Ground-state conditions on ⟨Z⟩ for the spin-1/2 XYZ model in a field on a partly bond-decorated star lattice, J = (−1, 1), η = 0.8, Δ = 0.4, h = 1.5

Spins 1/2 with Pauli matrices X, Y, Z sit on the infinite star lattice with an extra site on each bond of one kind. Its 2D cell has nine sites (A1 to A6, B1 to B3), and B1(1,0) is B1 shifted by (1,0) cells. Each cell's twelve bonds form two symmetry classes:
class 1, J₁ = −1: A1–A2, A1–A3, A2–A3, A4–A5, A4–A6, A5–A6 (original bonds, making triangles)
class 2, J₂ = 1: A1–B3, A2–B2, A3–B1, A4–B2, A5–B1(1,0), A6–B3(0,1) (making three-site paths)
H = Σ J (XᵢXⱼ + η YᵢYⱼ + Δ ZᵢZⱼ) − h Σ Zᵢ counts each bond once, with η = 0.8, Δ = 0.4 and h = 1.5. Bound m(A), the mean of ⟨Z⟩ over the A sites, from both sides, for every periodic state that has the least energy per site, e.

Bounds and ranges are rounded outwards (lower ends down, upper ends up). Widths and percentages come from the printed numbers.

Let x₁, x₂ be the means of ⟨XX⟩ over each class, y₁, y₂ those of ⟨YY⟩ over each class, z₁, z₂ those of ⟨ZZ⟩ over each class and m(A), m(B) those of ⟨Z⟩ over each letter's sites. Then e = −(2/3)x₁ + (2/3)x₂ − (8/15)y₁ + (8/15)y₂ − (4/15)z₁ + (4/15)z₂ − m(A) − 0.5 m(B). A ground state is stationary, ⟨[H, O]⟩ = 0 for any local O. It is also stable, ⟨P†[H, P]⟩ ≥ 0, as no local operator P can lower its energy (Bratteli–Kishimoto–Robinson). Both conditions are linear in the state, so they survive averaging over symmetries.

Call A1 site 0 and its neighbours A2, A3, B3 sites 1 to 3. Then
  [H, X₀]/2i = −1.5 Y₀ − 0.4 Y₀Z₁ − 0.4 Y₀Z₂ + 0.4 Y₀Z₃ + 0.8 Z₀Y₁ + 0.8 Z₀Y₂ − 0.8 Z₀Y₃
  [H, Y₀]/2i = 1.5 X₀ + 0.4 X₀Z₁ + 0.4 X₀Z₂ − 0.4 X₀Z₃ − Z₀X₁ − Z₀X₂ + Z₀X₃
For P = aX₀ + ibY₀, stability reads a²(1.5 m(A) + 0.8 z₁ − 0.4 z₂ + 1.6 y₁ − 0.8 y₂) + 2ab(−1.5 − 0.8 m(A) + 0.4 m(B)) + b²(1.5 m(A) + 0.8 z₁ − 0.4 z₂ + 2x₁ − x₂) ≥ 0 for all real a and b. In particular a = ±b gives 1.4 m(A) + 1.6 z₁ − 0.8 z₂ + 1.6 y₁ − 0.8 y₂ + 2x₁ − x₂ − 3 + 0.8 m(B) ≥ 0 and 4.6 m(A) + 1.6 z₁ − 0.8 z₂ + 1.6 y₁ − 0.8 y₂ + 2x₁ − x₂ + 3 − 0.8 m(B) ≥ 0.
Stationarity of Y₀X₁, with equivalent strings merged and B2 as site 4, is
  −0.2 m(A) + 1.5 x₁ − 1.5 y₁ − 0.6 ⟨X₀X₁Z₂⟩ − 0.4 ⟨X₀X₁Z₃⟩ + 0.4 ⟨Y₀Y₁Z₂⟩ + 0.4 ⟨Y₀Y₁Z₄⟩ − 0.8 ⟨Y₀Z₁Y₄⟩ + ⟨Z₀X₁X₃⟩ = 0.

Any state bounds e from above. These repeat a unit along the given cell vectors, perhaps with commuting or disjoint gates on top, so that interval arithmetic can evaluate them on the infinite lattice.
optimized unit | repeated by | e ≤
nine unentangled spins | (1,0) (0,1) | −1.7556
nine spins with 12 commuting gates exp(−iθSᶻSᶻ), one a bond, in local axes | (1,0) (0,1) | −1.8206
one 15-site and one 12-site cluster | (1,0) (1,−3) | −1.8316
one 15-site and one 12-site cluster joined by three 4-site gates | (1,0) (1,−3) | −1.8373

The matrix ⟨P†Q⟩ over any list of operators is positive semidefinite in every state. A ground state averaged over symmetries keeps its energy, so entries can be equated under translations and 12 point operations, and many vanish or coincide by spin symmetries and time reversal. Optimizing over the remaining entries, or moments, is a semidefinite program, whose dual certificate is verified in interval arithmetic. Lists are centred on A1 and B1, with 1 included, and reach is the sum of an operator's sites' distances from the centre, in bonds. This positivity uses X, Y, Z to reach 5 (69+69); H's own bond strings to reach 6 (36+36); other Pauli strings on bonds to reach 5 (66+72); products of spins two steps apart to reach 3 (63+45). Stability uses X, Y, Z to reach 3 (33+33); bond strings to reach 2 (36+18). The equations come from those short products O of two listed operators whose commutator needs no new moment. Each row minimizes and maximizes m(A), and also e where no trial energy is assumed.
row | constraints | moments | equations | m(A) | width, of the possible 2 | e | seconds for m(A)
1 | positivity, and e at most the unentangled state's | 1304 | 0 | 0.144 to 0.788 | 32% | ≥ −1.8555 | 4
2 | positivity, and e at most the best trial state's | 1304 | 0 | 0.344 to 0.621 | 14% | ≥ −1.8555 | 3
3 | positivity and stationarity, with no trial state | 1304 | 75 | −0.979 to 0.984 | 98% | −1.8548 to 1.6241 | 3
4 | row 3, and stability for P on one site | 1304 | 75 | −0.127 to 0.979 | 55% | −1.8548 to −1.1943 | 4
5 | row 3, and stability for sums of one-site operators | 1304 | 75 | 0.218 to 0.917 | 35% | −1.8548 to −1.4543 | 4
6 | row 5, with bond strings in those sums | 1479 | 121 | 0.363 to 0.852 | 24% | −1.8548 to −1.5264 | 6
7 | row 6 without stationarity | 1479 | 0 | 0.326 to 0.856 | 27% | −1.8555 to −1.5245 | 5
8 | row 6, and e at most the best trial state's | 1479 | 121 | 0.407 to 0.573 | 8.3% | ≥ −1.8548 | 6
9 | row 8 with longer lists | 3484 | 318 | 0.437 to 0.551 | 5.7% | ≥ −1.8490 | 64

Row 9 takes H's own bond strings to reach 8 (60+48); other Pauli strings on bonds to reach 6 (72+72); three-spin products on connected triples to reach 3 (162+135) for positivity and X, Y, Z to reach 4 (51+45); bond strings to reach 4 (63+72) for stability. The trial energy alone (row 2) leaves a window of 0.277, stability and stationarity alone (row 6) leave 0.489, and together (row 8) they leave 0.166. With no wavefunction at all, the conditions prove e ≤ −1.5264, which is weaker than even the unentangled state.

The rows' certificates aren't printed. Row 9 gives the best lower bound on e, and a trial state the best upper one. So −1.8490 ≤ e ≤ −1.8373, which is 0.0817 to 0.0934 below the unentangled state's −1.7556. Diagonalizing 9 sites with periods (1,0) (0,1) gives an uncertified −1.8479.
The result is 0.437 ≤ m(A) ≤ 0.551, from row 9. The unentangled state has 0.576, which is ruled out, and the best trial state has 0.496. Row 8 also bounds other symmetry-averaged means:
mean | proved range
x₁ | 0.460 to 0.681
x₂ | −0.747 to −0.568
y₁ | 0.053 to 0.308
XX on A1–A6(0,−1) (2 steps apart) | 0.434 to 0.686
XX on A1–B1 (2 steps apart) | −0.698 to −0.457
XX on A1–A4 (3 steps apart) | 0.353 to 0.669

At other fields, row 6 needs no trial state to give:
h | m(A) | e | width of e's range, relative to its lower end
0.5 | −0.266 to 0.651 | −1.5720 to −0.8841 | 44%
1 | 0.110 to 0.713 | −1.6793 to −1.1538 | 31%
2 | 0.576 to 0.940 | −2.1193 to −2.0093 | 5.2%
2.5 | 0.962 to 0.988 | −2.5107 to −2.5089 | 0.072%
3.5 | 0.997 to 0.998 | −3.5050 to −3.5049 | 0.0029%